A sum of squares for the XY model in a field on a triangle

Each site has a spin ½ with Pauli matrices X, Y, Z, and a string is a product of these. Enclose the lowest eigenvalue E₀ of
  (a) H = −X₁X₂ − X₁X₃ − X₂X₃ − Y₁Y₂ − Y₁Y₃ − Y₂Y₃ − Z₁ − Z₂ − Z₃
  (b) H = 3X₁X₂ + 3X₁X₃ + 3X₂X₃ + Y₁Y₂ + Y₁Y₃ + Y₂Y₃ − 4Z₁ − 4Z₂ − 4Z₃
  (c) H = −X₁X₂ − X₁X₃ − X₂X₃ − Y₁Y₂ − Y₁Y₃ − Y₂Y₃ − 3Z₁ − 3Z₂ − 3Z₃

Bounds are rounded outwards (lower ones down, upper ones up). Percentages come from the rounded numbers as printed.

(a) Giving each term its own lowest eigenvalue, E₀ ≥ −9. The aim is to write the energy as a constant plus squares A†A, whose means cannot be negative. H is unchanged by the site permutations (1 2 3) and (1 2). Average the ground state over the group that these generate, and write ≃ between operators that then have equal means. Then H ≃ −3X₁X₂ − 3Y₁Y₂ − 3Z₁. In A†A, two strings with real coefficients leave a cross term only if they commute, and a relative factor i reverses that. Take
  A₁ = 2X₁X₃ − Y₁Y₂ − Y₂Y₃ + 2iX₁Y₂ + iZ₁Y₂X₃ − 5iX₁Y₂Z₃ + 2iX₁Z₂Y₃
    A₁†A₁ = 40 + 4Y₁Y₂ − 20Y₂Y₃ − 8Z₂Z₃ − 8Y₁Y₃ − 4Z₁ − 8X₁X₃ + 8Z₁Z₃ + 4X₁X₂ − 20Z₃ − 20X₂X₃ ≃ 40 − 24Y₁Y₂ − 24Z₁ − 24X₁X₂
Let W = A₁†A₁, and compare it with the energy term by term:
operator | coefficient in W | in 8H
X₁X₂ | −24 | −24
Y₁Y₂ | −24 | −24
Z₁ | −24 | −24
1 | 40 | 0
So 8H ≃ W − 40. As ⟨W⟩ ≥ 0, E₀ ≥ −5.

For an upper bound, take the state (unnormalized, with Z = 1 on ↑):
  |↑↑↓⟩ + |↑↓↑⟩ + |↓↑↑⟩ on sites 1, 2 and 3, with ⟨Z₁⟩ = ⟨Z₂⟩ = ⟨Z₃⟩ = 1/3, ⟨X₁X₂⟩ = ⟨X₁X₃⟩ = ⟨Y₁Y₂⟩ = ⟨Y₁Y₃⟩ = ⟨X₂X₃⟩ = ⟨Y₂Y₃⟩ = 2/3
This gives ⟨H⟩ = −2/3 − 2/3 − 2/3 − 2/3 − 2/3 − 2/3 − 1/3 − 1/3 − 1/3 = −5. The bounds meet, so E₀ = −5.

(b) Term by term, E₀ ≥ −24. Average as before. Then H ≃ 9X₁X₂ + 3Y₁Y₂ − 12Z₁. Take
  A₁ = 6 + 2X₁X₂ + 3X₁X₃ − 6Z₁ + 2iX₁Y₃
    A₁†A₁ = 89 + 24X₁X₂ + 36X₁X₃ − 72Z₁ + 12X₂X₃ − 12Z₃ + 24Y₁Y₃ ≃ 89 + 72X₁X₂ − 84Z₁ + 24Y₁Y₂
Let W = A₁†A₁:
operator | in W | in 8H
X₁X₂ | 72 | 72
Y₁Y₂ | 24 | 24
Z₁ | −84 | −96
1 | 89 | 0
So 8H ≃ W − 89 − 12Z₁. As ⟨W⟩ ≥ 0 and no string's mean exceeds 1 in size, E₀ ≥ (−89 − 12)/8 = −101/8 = −12.625.

For an upper bound, start from the state with Z₁ = Z₂ = Z₃ = 1. With c = cos θ and s = sin θ, U = exp(iθG/2) has U†PU = cP + i·sPG if P anticommutes with G. Apply U in turn for
  G = X₁Y₃, c₁ = 24/25, s₁ = 7/25
  G = Y₁X₂, c₂ = 40/41, s₂ = 9/41
Only products of the fixed strings have nonzero means in the starting state, so ⟨X₁X₂⟩ = −c₁s₂ = −216/1025, ⟨X₁X₃⟩ = −s₁c₂ = −56/205, ⟨X₂X₃⟩ = 0, ⟨Y₁Y₂⟩ = s₂ = 9/41, ⟨Y₁Y₃⟩ = s₁ = 7/25, ⟨Y₂Y₃⟩ = s₁s₂ = 63/1025, ⟨Z₁⟩ = c₁c₂ = 192/205, ⟨Z₂⟩ = c₂ = 40/41, ⟨Z₃⟩ = c₁ = 24/25. This gives ⟨H⟩ = 3·(−216/1025) + 3·(−56/205) + 9/41 + 7/25 + 63/1025 − 4·(192/205) − 4·(40/41) − 4·(24/25) ≤ −12.3795.

Hence −12.625 ≤ E₀ ≤ −12.3795, a gap of 2.0% of the trial energy's depth below the spectrum's mean (at 0). Numerically (uncertified) E₀ ≈ −12.4900, so the lower bound has 55% of the slack.

(c) Term by term, E₀ ≥ −15. Average as before. Then H ≃ −3X₁X₂ − 3Y₁Y₂ − 9Z₁. Take
  A₁ = Y₁ − Y₃ − iX₁ + iX₃
    A₁†A₁ = 4 − 2Y₁Y₃ − 2Z₁ − 2Z₃ − 2X₁X₃ ≃ 4 − 2Y₁Y₂ − 4Z₁ − 2X₁X₂
Let W = 3A₁†A₁:
operator | in W | in 2H
X₁X₂ | 3·(−2) = −6 | −6
Y₁Y₂ | 3·(−2) = −6 | −6
Z₁ | 3·(−4) = −12 | −18
1 | 3·4 = 12 | 0
So 2H ≃ W − 12 − 6Z₁. Thus E₀ ≥ (−12 − 6)/2 = −9.

For an upper bound, take the state with Z₁ = Z₂ = Z₃ = 1. Only products of the fixed strings have nonzero means, so ⟨X₁X₂⟩ = ⟨X₁X₃⟩ = ⟨X₂X₃⟩ = ⟨Y₁Y₂⟩ = ⟨Y₁Y₃⟩ = ⟨Y₂Y₃⟩ = 0. This gives ⟨H⟩ = −3 − 3 − 3 = −9. The bounds meet, so E₀ = −9.